Weighted clusters for the spin-1/2 Heisenberg model in a field on a bond-depleted body-centred cubic lattice, J = (1, 1), h = 2

Spins 1/2 sit on an infinite body-centred cubic lattice with 1/2 of its bonds removed. Its 3D cell has four sites (A1, A2, B1, B2), and B1(1,1,1) is B1 shifted by (1,1,1) cells. Each cell's eight bonds form two symmetry classes:
class 1, J₁ = 1: A1–B1, A1–B1(1,1,1), A2–B2, A2–B2(0,−1,0) (making chains)
class 2, J₂ = 1: A1–A2, A1–A2(0,1,0), A1–A2(0,0,−1), A1–A2(1,1,0) (making a connected net)
H = Σ J Sᵢ·Sⱼ − h Σ Sᶻᵢ counts each bond once, with h = 2 and ħ = 1. Bound the ground-state energy per site, e.

Bounds are rounded outwards (lower ones down, upper ones up), and the levels in the term-by-term sum down. Unless stated otherwise, gaps and percentages come from the printed numbers.

Let c₁, c₂ be the means of ⟨S·S⟩ over each class and m(A), m(B) those of ⟨Sᶻ⟩ over each letter's sites. Then e = c₁ + c₂ − m(A) − m(B). Let each bond take the field (1/3)|J| from an A site and |J| from a B site. One bond splits by its total Sᶻ, with levels −0.25 ± √(13/36), −5/12, 11/12 in class 1; −0.75, 0.25, −1/12, 7/12 in class 2. Term by term, e ≥ −0.851 − 0.75 = −1.6010.

Any state bounds e from above. These repeat a unit along the given cell vectors, perhaps with commuting or disjoint gates on top, so that interval arithmetic can evaluate them on the infinite lattice.
optimized unit | repeated by | e ≤
four unentangled spins | (1,0,0) (0,1,0) (0,0,1) | −0.8437
four spins with 8 commuting gates exp(−iθSᶻSᶻ), one a bond, in local axes | (1,0,0) (0,1,0) (0,0,1) | −0.9144
one 16-site cluster | (1,2,1) (1,1,2) (1,0,−1) | −0.8886
one 16-site cluster joined by four 4-site gates | (1,2,2) (1,2,0) (1,0,0) | −0.9110

For Anderson's cluster bound, spread one cell's total couplings, 4 for c₁, 4 for c₂, −4 for m(A) and −4 for m(B), over the matching terms in a cluster, to make an operator W. Averaged over its symmetry copies, ⟨W⟩ = 4e in the ground state, so e ≥ λ/4 for its lowest eigenvalue λ. The weights can be tuned, and other terms added with weights that cancel over equivalent places, since neither changes that average. These are six of 50 clusters tried with tuned weights, each the best trade-off of bound and simplicity in its size range, except V, picked as a weaker contrast:
I, A1 with four of its six neighbours: A1, A2(0,0,−1), A2, A2(0,1,0), B1
II, A1 with its six neighbours: A1, A2(0,0,−1), A2(1,1,0), A2, A2(0,1,0), B1, B1(1,1,1)
III, A1 with its six neighbours and two further sites: A1, A2(0,0,−1), A2(1,1,0), A2, A2(0,1,0), B1, B1(1,1,1), A1(1,1,1), A1(−1,−1,−1)
IV, A1 with its six neighbours and five further sites: A1, A2, A2(0,1,0), B2, A2(0,0,−1), A2(1,1,0), B1, B1(1,1,1), A1(1,1,1), A1(−1,−1,−1), A1(0,1,0), A1(0,−1,0)
V, a hexagon with five of its 19 neighbours and one further site: A1, A2, A1(0,−1,0), A2(1,0,0), B2(1,0,0), A2(1,1,0), A1(0,0,1), B1(1,0,1), B1(1,1,1), A1(1,0,1), A1(1,1,1), A2(1,1,1)
VI, A1 with its six neighbours and seven further sites: A1, A2, A2(0,1,0), B2, A2(0,0,−1), A2(1,1,0), B1, B1(1,1,1), A1(1,1,1), A1(−1,−1,−1), A1(−1,0,0), A1(0,0,1), A1(−1,−1,0), A1(0,1,1)

The table has certified lower bounds on e, with the number of free weights in brackets. The gap is from a row's best bound to the best trial state's energy, relative to that energy's magnitude, 0.9144.
cluster | sites | bonds by class | equal weights | tuned weights | added pair terms | added three-site terms | gap | seconds
I | 5 | 1+3 | −1.4946 | −1.0578 (3) | −1.0578 (5) | none free | 16% | 0.2
II | 7 | 2+4 | −1.4633 | −0.9931 (3) | −0.9931 (5) | none free | 8.6% | 0.8
III | 9 | 4+6 | −1.2616 | −0.9791 (6) | −0.9743 (14) | −0.9741 (23) | 6.5% | 2
IV | 12 | 6+8 | −1.1238 | −0.9751 (10) | −0.9636 (32) | −0.9627 (72) | 5.3% | 18
V | 12 | 6+10 | −1.0396 | −1.0211 (7) | −1.0082 (25) | −1.0053 (69) | 9.9% | 10
VI | 14 | 6+10 | −1.1818 | −0.9702 (10) | −0.9550 (36) | not run | 4.4% | 21
On VI, tuned weights close 79% of the gap from −1.1818 and added pair terms 5.7%. The 9 sites of III beat the 12 of V by 0.0312.

Number the sites of IV from 1 to 12. Each row's terms share its weight evenly.
for | terms | equal weight | mean in a ground state of that W | tuned weight
c₁ | 1–7, 1–8 | 4/3 | −0.208 | 2.64
c₁ | 2–4, 3–4 | 4/3 | −0.270 | 0.42
c₁ | 7–10, 8–9 | 4/3 | −0.340 | 0.94
c₂ | 1–2, 1–3 | 1 | −0.357 | 1.94
c₂ | 1–5, 1–6 | 1 | −0.239 | 1.84
c₂ | 2–12, 3–11 | 1 | −0.290 | 0.14
c₂ | 5–10, 6–9 | 1 | −0.534 | 0.08
m(A) | 1 | −4/9 | −0.133 | −2.44
m(A) | 2, 3 | −8/9 | −0.036 | −0.63
m(A) | 5, 6 | −8/9 | 0.305 | −0.34
m(A) | 9, 10 | −8/9 | −0.219 | −0.56
m(A) | 11, 12 | −8/9 | 0.400 | −0.03
m(B) | 4 | −4/3 | 0.382 | −0.46
m(B) | 7, 8 | −8/3 | 0.425 | −3.54
Equal weights let m(A) be −0.219 on site 9 but 0.400 on the equivalent site 11. Tuning gives these two terms the weights −0.28 and −0.015, and both means become 0.083 in a mixture of the tuned W's lowest states. For total Sᶻ = 0, 1, 2, 3, 4, W's lowest levels are −3.8371, −3.8860, −3.9004, −3.8897, −3.8412, and no other sector goes below the least of them. With these rounded weights, interval Cholesky factorization proves W ≥ −3.9004, so e ≥ −0.9751.

That optimum still tells apart operators that the lattice makes equivalent. Added terms equalize the sets (a), (b) and (c) in turn, each the best of up to four tried, using five of the 22 further free weights.
set | added terms | mean just before its turn | weight
(a) | SˣSˣ + SʸSʸ on 1–11, 1–12 | 0.183 | −0.38
(a) | SˣSˣ + SʸSʸ on 5–6 | 0.242 | 0.38
(b) | SˣSˣ + SʸSʸ on 1–2, 1–3 | −0.267 | −0.79
(b) | SˣSˣ + SʸSʸ on 1–5, 1–6 | −0.261 | 1.87
(b) | SˣSˣ + SʸSʸ on 2–12, 3–11 | −0.279 | −0.57
(b) | SˣSˣ + SʸSʸ on 5–10, 6–9 | −0.276 | −0.51
(c) | SˣSˣ + SʸSʸ on 1–4 | 0.103 | −0.38
(c) | SˣSˣ + SʸSʸ on 5–7, 6–8 | 0.132 | 0.38
The 14 earlier weights are now 2.55, 0.64, 0.81, 2.38, 0.83, 0.39, 0.4, −2.35, −0.79, −0.27, −0.52, −0.07, −0.96, −3.04. With this rounding, W ≥ −3.8697, so e ≥ −0.9675, a gain of 0.0076. With unrounded weights, the three steps bring 28%, 54% and 18% of the gain. The table's −0.9636 comes from a separate certificate, with all 32 free weights tuned to seven decimals.

The best lower bound is the table's entry for VI with added pair terms, whose certificate isn't printed. So −0.9550 ≤ e ≤ −0.9144, which is 0.0707 to 0.1113 below the unentangled state's −0.8437. Diagonalizing 16 sites with periods (1,2,1) (1,0,1) (1,0,−1) gives an uncertified −0.9568, which the lower bound rules out for the infinite lattice.
uncertified mean | optimum of cluster VI | best trial state | difference × coefficient in e
c₁ | −0.1383 | −0.1181 | 0.0202
c₂ | −0.3131 | −0.2843 | 0.0288
m(A) | 0.0853 | 0.0884 | −0.0031
m(B) | 0.4182 | 0.4236 | −0.0054
The last column adds up to 0.0405, which differs from cluster VI's gap of 0.0406 owing to rounding.

Retuning cluster IV, without added terms, at other values of h gives these bounds, beside its uncertified means:
h | e ≥ | c₁ | c₂ | m(A) | m(B)
0.5 | −0.7058 | −0.37 | −0.30 | 0.0004 | 0.17
1 | −0.7676 | −0.30 | −0.32 | 0.01 | 0.29
1.5 | −0.8590 | −0.21 | −0.33 | 0.05 | 0.37
2.5 | −1.1086 | −0.08 | −0.32 | 0.12 | 0.45
3 | −1.2603 | −0.02 | −0.28 | 0.18 | 0.46
4 | −1.6052 | 0.07 | −0.16 | 0.27 | 0.48
Used as a trial state at another h, the original ground state has energy e + (−0.5 m(A) − 0.5 m(B))(h − 2), which can't be below that row's bound. Since e ≤ −0.9144, h = 4 gives 0.5 m(A) + 0.5 m(B) ≤ (−1.6052 + 0.9144)/(−2) ≤ 0.346 and h = 1 gives 0.5 m(A) + 0.5 m(B) ≥ (−0.7676 + 0.9144)/1 ≥ 0.146.